A ground-state bootstrap for a spin-½ chain of period two with XXX, ZX and XZ terms

Each cell n ∈ ℤ has two spins ½, with Pauli matrices (Xₙ, Yₙ, Zₙ) and (X′ₙ, Y′ₙ, Z′ₙ), and

H = Σₙ [−X′ₙXₙ₊₁X′ₙ₊₁ − 0.5 Z′ₙXₙ₊₁ + 1.5 XₙZ′ₙ].

Without a trial state, bound ⟨X′ₙXₙ₊₁X′ₙ₊₁⟩ and the energy per cell, e, in every translation-invariant ground state.

Bounds are rounded outwards (lower ones down, upper ones up). Widths and percentages come from the printed bounds.

A ground state is stationary and no local operator A can lower its energy, so ⟨[H, A]⟩ = 0 and ⟨A†[H, A]⟩ ≥ 0. For example,

[H, Xₙ] = 0,
[H, Zₙ] = 2i(0.5Z′ₙ₋₁Yₙ − 1.5YₙZ′ₙ + X′ₙ₋₁YₙX′ₙ),
[H, X′ₙ] = 2i(1.5XₙY′ₙ − 0.5Y′ₙXₙ₊₁),
[H, Z′ₙ] = 2i(X′ₙ₋₁XₙY′ₙ + Y′ₙXₙ₊₁X′ₙ₊₁).

A semidefinite program over locally translation-invariant density matrices on four spins (ordered 1, 1′, 2, …) gives only ⟨X′ₙXₙ₊₁X′ₙ₊₁⟩ ≥ −1. Each line adds one equation, or the real part of one inequality, rescaled and with its strings translated to the origin. It was picked for its gain and brevity, from up to 12 violated ones tried at that step. Its value at the previous optimum and the program's new bound follow. Any last steps that gained almost nothing are left out.
- A = X₁ − 3Z′₁: ⟨X′₁X₂X′₂⟩ ≥ 0 (was −1.00), and now ⟨X′ₙXₙ₊₁X′ₙ₊₁⟩ ≥ −0.001.

Starting afresh from ⟨X′ₙXₙ₊₁X′ₙ₊₁⟩ ≤ 1:
- A = Y′₁ + 2iX₁X′₁: ⟨15X₁Z′₁ − 5Z′₁X₂ − 4X₁X₂ − 4X′₁X₂X′₂⟩ ≤ −12 (was −4.00), and now ⟨X′ₙXₙ₊₁X′ₙ₊₁⟩ ≤ 0.898.
- A = Y₁X′₁ + Z₁Y′₁: ⟨2Z′₁X₂ − X₁X₂ − Z′₁Z′₂ + 2X′₁X₂X′₂⟩ ≥ 0 (was −1.09), and now ⟨X′ₙXₙ₊₁X′ₙ₊₁⟩ ≤ 0.875.

Starting afresh from e ≤ 2.237:
- A = X′₁ − iX₁Y′₁: ⟨3X₁Z′₁ − Z′₁X₂ − X₁X₂ − 2X′₁X₂X′₂⟩ ≤ −3 (was 5.47), and now e ≤ −0.999.
- A = Y₁X′₁ + 2Z₁Y′₁: ⟨5Z′₁X₂ − 2X₁X₂ − 2Z′₁Z′₂ + 5X′₁X₂X′₂⟩ ≥ 0 (was −0.72), and still e ≤ −0.999.
- A = Y′₁ + 2iX₁X′₁: ⟨15X₁Z′₁ − 5Z′₁X₂ − 4X₁X₂ − 4X′₁X₂X′₂⟩ ≤ −12 (was −8.97), and now e ≤ −1.191.

The state may be averaged over complex conjugation and over the Pauli strings that commute with H, which settles many equations. With the remaining ones that fit the window (for single strings A within it), and the inequalities of all A on k adjacent spins, the bounds are as follows. Widths are those of e, relative to the estimate |e| ≈ 2.12708 from the trial state below.

spins | k | equations | ⟨X′ₙXₙ₊₁X′ₙ₊₁⟩ | e | width / |e| | time
4 | 2 | 0 | −0.001 to 0.875 | −2.237 to −1.341 | 42% | 0.1 s
5 | 2 | 0 | −0.001 to 0.875 | −2.237 to −1.341 | 42% | 0.1 s
6 | 3 | 6 | 0.159 to 0.595 | −2.155 to −1.541 | 29% | 0.3 s
7 | 4 | 16 | 0.159 to 0.494 | −2.155 to −1.747 | 19% | 2 s

A matrix-product state of bond dimension 8 has ⟨X′ₙXₙ₊₁X′ₙ₊₁⟩ = 0.2587 and proves e ≤ −2.12708. On seven spins:

conditions | ⟨X′ₙXₙ₊₁X′ₙ₊₁⟩
equations only | −0.911 to 0.911
equations, k = 1 | −0.001 to 0.911
equations, k = 2 | 0.120 to 0.724
equations, k = 3 | 0.159 to 0.594
equations, k = 4 | 0.159 to 0.494
e ≤ −2.12708 only | 0.188 to 0.479
equations, k = 4, e ≤ −2.12708 | 0.247 to 0.356

On seven spins positivity alone gives e ≥ −2.155, and commutators add nothing to these digits. Without a trial state, the best bounds are 0.159 ≤ ⟨X′ₙXₙ₊₁X′ₙ₊₁⟩ ≤ 0.494 and −2.155 ≤ e ≤ −1.747. They come from the first table's row for seven spins. The programs' certificates are not printed.